Quantum Max Cut on a graph with 7 vertices and 11 edges

On 7 qubits, hᵢⱼ = (1 − SWAPᵢⱼ)/2 projects on a singlet. Bound the top eigenvalue λ of Σ hᵢⱼ over the 11 edges 1–2, 1–4, 2–3, 2–4, 2–6, 3–4, 4–5, 4–6, 4–7, 5–6, 6–7.

Bounds are rounded outwards (lower ones down, upper ones up). Percentages come from the printed bounds, and the share of λ that the matching achieves is rounded down.

Any state's score bounds λ from below. A maximum cut, {1,3,5,6,7} | {2,4}, misses 2–4, 5–6, 6–7, and scores 8/2 as a product state. Singlets on the matching 2–3, 4–7, 5–6 leave 1/4 on the other edges, and score 3 + 8/4 = 5.

From above, a star of d edges has Σh ≤ (d+1)/2, so the positive parts of 2⟨h⟩ − 1 form a fractional matching. Its dual, yᵢ + yⱼ ≥ 1 with y = 1 on {2,4,6} (0 elsewhere), gives λ ≤ (11 + 3)/2 = 7.

Squares of Hermitian operators are nonnegative, and expand by h² = h and {hᵢⱼ, hᵢₖ} = (hᵢⱼ + hᵢₖ − hⱼₖ)/2. Images are under the 8 symmetries generated by (5 7), (1 3) and (1 5)(2 6)(3 7).
  (4 − 2(h₁₂ + h₂₃ + h₂₄) − h₂₆)² = 16 − 7(h₁₂ + h₂₃ + h₂₄) − 4h₂₆ − 2(h₁₃ + h₁₄ + h₃₄) − (h₁₆ + h₃₆ + h₄₆), weight 3, 2 images
  (9 − 5(h₁₂ + h₂₃) − 4h₂₄ − 2h₂₆)² = 81 − 37.5(h₁₂ + h₂₃) − 32h₂₄ − 18h₂₆ − 12.5h₁₃ − 10(h₁₄ + h₃₄) − 5(h₁₆ + h₃₆) − 4h₄₆, weight 2, 2 images
  (5 − 2(h₁₄ + h₃₄ + h₄₅ + h₄₇))² = 25 − 10(h₁₄ + h₃₄ + h₄₅ + h₄₇) − 2(h₁₃ + h₁₅ + h₁₇ + h₃₅ + h₃₇ + h₅₇), weight 7
The weighted sum is ≥ 0, with constant 2×3×16 + 2×2×81 + 7×25 = 595. Dropping non-edges, each coefficient of −h should reach 96:
  1–2, 2–3, 5–6, 6–7: 3×7 + 2×37.5 = 96
  1–4, 3–4, 4–5, 4–7: 3×2 + 2×10 + 7×10 = 96
  2–4, 4–6: 3×7 + 3×1 + 2×32 + 2×4 = 96
  2–6: 2×3×4 + 2×2×18 = 96
So λ ≤ 595/96 < 6.1980.

Diagonalization certifies 5.81309 ≤ λ ≤ 5.81310. Measured from the lower end, the stars are 20% off and these squares 6.6%. At level k of a hierarchy, a semidefinite program finds the best sum of squares of degree-k polynomials in Paulis or swaps:
  Pauli level 1 (7 moments): λ ≤ 7.7911, 34% off
  swap level 1 (30 moments): λ ≤ 5.8618, 0.84% off
  Pauli level 2 (30 moments): λ ≤ 5.8198, 0.12% off
  swap level 2 (50 moments, 0.2 s): λ ≤ 5.81310, <0.001% off

Uncertified ⟨h⟩ at swap level 1 (in brackets, the top eigenstate), for one edge of each symmetry class: 0.70 (0.72) on 1–2, 0.56 (0.55) on 1–4, 0.16 (0.14) on 2–4, 0.50 (0.42) on 2–6.

Total spin 7/2 scores 0. For each lower total spin S, the top eigenvalue, and its bound from swap level 1 with ⟨hS²⟩ = S(S+1)⟨h⟩ imposed:
  S = 5/2, irrep [6,1], dimension 7 − 1 = 6: 3.5; bound 3.501
  S = 3/2, irrep [5,2], dimension 21 − 7 = 14: x/2 ≈ 5.281, where x² − 17x + 68 = 0; bound 5.281
  S = 1/2, irrep [4,3], dimension 35 − 21 = 14: x/2 ≈ 5.813, where x³ − 26x² + 217x − 580 = 0; bound 5.824
Only S = 1/2 has a bound reaching λ.

By the printed squares alone, the matching achieves 5/6.1980 ≥ 80.6% of λ.